Handy–Bessis bounds for the well x⁸ + 6x²

A particle on the whole line has H = ½p² + V, with V = x⁸ + 6x² and ħ = m = 1. Bound the lowest level, E₀.

Bounds, including derived ones, are rounded outwards (lower ones down, upper ones up). Widths come from the printed numbers.

The lowest state has no node, so μₜ = ∫xᵗψ dx are the moments of a positive measure. For a test function h, (H − E)h = R with
  R = −0.5h″ + (x⁸ + 6x² − E)h.
At E = E₀, ∫Rψ dx = 0. Taking h = xᵗ for even t gives
  μₜ₊₈ + 6μₜ₊₂ − Eμₜ − 0.5t(t − 1)μₜ₋₂ = 0
With μ₀ = 1, in terms of E, μ₂, μ₄ and μ₆,
  μ₈ = E − 6μ₂
  μ₁₀ = 1 + Eμ₂ − 6μ₄
  μ₁₂ = 6μ₂ + Eμ₄ − 6μ₆
  μ₁₄ = −6E + 36μ₂ + 15μ₄ + Eμ₆
  μ₁₆ = −6 + E² − 12Eμ₂ + 36μ₄ + 28μ₆

Their Hankel matrix must be positive. For instance,
  μ₄μ₈ − μ₆² = Eμ₄ − 6μ₂μ₄ − μ₆² ≥ 0
  μ₆μ₁₀ − μ₈² = −E² + 12Eμ₂ + μ₆ − 36μ₂² + Eμ₂μ₆ − 6μ₄μ₆ ≥ 0
Where that fails, some h has R > 0, which the integral above forbids at E₀. At E = 1,
  h = x⁴ − 2x² + 1.8
  h″ = 12x² − 4
  R = x¹² − 2x¹⁰ + 1.8x⁸ + 6x⁶ − 13x⁴ + 6.8x² + 0.2
R is positive, with minimum 0.20 at x = 0. As h > 0 too, the local energy E + R/h exceeds E, and E₀ > 1 (Barta).
At E = 2.2,
  h = x⁶ − 4x⁴ + 6.3x² − 3.3
  h″ = 30x⁴ − 48x² + 12.6
  R = x¹⁴ − 4x¹² + 6.3x¹⁰ + 2.7x⁸ − 26.2x⁶ + 31.6x⁴ − 9.66x² + 0.96
R is positive, with minimum 0.088 at x ≈ ±0.448. Here h changes sign at x ≈ ±1.00. Kept only where h < 0, so that hR < 0, the test function is a trial state of energy below E, so E₀ < 2.2.
The table has the best bounds found as more moments are used, each with an exactly checked h. Diagonalization guides the search for E. The interval's width is relative to the first excitation energy, E₁ − E₀ ≈ 3.68.

moments up to | largest parity block | E₀ | width | seconds
x⁸ | 3 | ≥ −0.1 | — | 0.03
x¹⁰ | 3 | ≥ −0.1 | — | 0.03
x¹² | 4 | ≥ 1.1 | — | 0.03
x¹⁴ | 4 | [1.1, 2.10] | 0.27 | 0.04
x¹⁶ | 5 | [1.68, 2.10] | 0.11 | 0.04
x²⁰ | 6 | [1.760, 1.791] | 0.0084 | 0.05
x²⁴ | 7 | [1.76574, 1.7664] | 1.8×10⁻⁴ | 0.07
x²⁸ | 8 | [1.765757, 1.765819] | 1.7×10⁻⁵ | 0.07
x³² | 9 | [1.765786, 1.765804] | 4.9×10⁻⁶ | 0.08
x⁴⁰ | 11 | [1.76579891, 1.76579898] | 1.9×10⁻⁸ | 0.1

Any positive factor may multiply both the measure and the test function, which changes the recursion. With moments up to x²⁰, and factors scaled to the diagonalized state's size:

factor | E₀ | width
exp(−0.8x²) | [1.7644, 1.7665] | 5.7×10⁻⁴
exp(−2x²) | [1.76558, 1.7669] | 3.6×10⁻⁴
exp(−5x²) | [1.7649, 1.783] | 0.0049
exp(−x⁴) | [−2.3, 1.85] | 1.1
exp(−2x⁴) | ≤ 1.83 | —
exp(−6x⁴) | ≤ 2.03 | —

With the factor exp(−2x²),
  R = −0.5h″ + 4xh′ + (x⁸ − 2x² + 2 − E)h
  μₜ₊₈ − 2μₜ₊₂ + [2(2t + 1) − E]μₜ − 0.5t(t − 1)μₜ₋₂ = 0
At E = 1.73,
  h = x² + 3.8
  h′ = 2x
  h″ = 2
  R = x¹⁰ + 3.8x⁸ − 2x⁴ + 0.67x² + 0.026
R is positive, with minimum 0.026 at x = 0. Also h > 0, so E₀ > 1.73.
At E = 1.776,
  h = x⁶ − 2.1x² − 9.34
  h′ = 6x⁵ − 4.2x
  h″ = 30x⁴ − 4.2
  R = x¹⁴ − 2.1x¹⁰ − 11.34x⁸ + 24.224x⁶ − 10.8x⁴ + 1.4096x² + 0.00784
R is positive, with minimum 0.0078 at x = 0. Here h changes sign at x ≈ ±1.56, so E₀ < 1.776.

moments up to | E₀ with this factor | width | seconds
x⁸ | ≥ 0.8 | — | 0.02
x¹⁰ | [1.741, 2.4] | 0.18 | 0.03
x¹² | [1.741, 1.85] | 0.030 | 0.03
x¹⁴ | [1.741, 1.774] | 0.0090 | 0.03
x¹⁶ | [1.756, 1.7685] | 0.0034 | 0.04
x²⁰ | [1.76558, 1.7669] | 3.6×10⁻⁴ | 0.05
x²⁴ | [1.76566, 1.765822] | 4.4×10⁻⁵ | 0.05
x²⁸ | [1.7657961, 1.765817] | 5.7×10⁻⁶ | 0.07
x³² | [1.7657966, 1.76579930] | 7.3×10⁻⁷ | 0.08
x⁴⁰ | [1.76579890, 1.76579895] | 1.4×10⁻⁸ | 0.1

Together, these bounds put E₀ in [1.76579891, 1.76579895].

Perturbation theory about the oscillator 8x², whose lowest state is exp(−2x²), multiplies that state by 1 + h₁ + h₂ + …, with
  h₁ = (2757x² − 420x⁴ − 448x⁶ − 384x⁸)/12288
  h₂ = (114744420x² + 241671465x⁴ − 63815640x⁶ − 31982160x⁸ − 7262976x¹⁰ + 41538560x¹² + 17940480x¹⁴ + 5160960x¹⁶)/10569646080
Its partial sums, of the terms as rounded, compare with the best bounds on E₀ as follows.

order | energy term | sum | (sum − nearer bound)/(E₁ − E₀)
0 and 1 | 7273/4096 ≈ 1.77563 | 1.77563 | 0.0027
2 | ≈ −0.01086 | 1.76477 | −2.8×10⁻⁴
3 | ≈ 0.00549 | 1.77026 | 0.0012
4 | ≈ −0.02964 | 1.74062 | −0.0068
5 | ≈ 0.27686 | 2.01748 | 0.068
6 | ≈ −4.43975 | −2.42227 | −1.1

Let E* be the lowest level for odd states. With test functions x exp(−2x²) h,
  R = −0.5h″ + (4x − x⁻¹)h′ + (x⁸ − 2x² + 6 − E)h
  μₜ₊₈ − 2μₜ₊₂ + [2(2t + 3) − E]μₜ − 0.5t(t + 1)μₜ₋₂ = 0
  μ₈ = −6 + E + 2μ₂
  μ₁₀ = 3 − 14μ₂ + Eμ₂ + 2μ₄
  μ₁₂ = 10μ₂ − 22μ₄ + Eμ₄ + 2μ₆
At E = 5.2,
  h = x² + 5
  h′ = 2x
  h″ = 2
  R = x¹⁰ + 5x⁸ − 2x⁴ − 1.2x² + 1
R is positive, with minimum 0.24 at x ≈ ±0.726. Also h > 0, so E* > 5.2.
At E = 5.7,
  h = x⁴ − x² − 4
  h′ = 4x³ − 2x
  h″ = 12x² − 2
  R = x¹² − x¹⁰ − 4x⁸ − 2x⁶ + 18.3x⁴ − 10.3x² + 1.8
R is positive, with minimum 0.27 at x ≈ ±0.558. Here h changes sign at x ≈ ±1.60, so E* < 5.7.
Moments up to x⁴⁰ put E* in [5.44545260, 5.44545287], and E* − E₀ in [3.67965365, 3.67965396].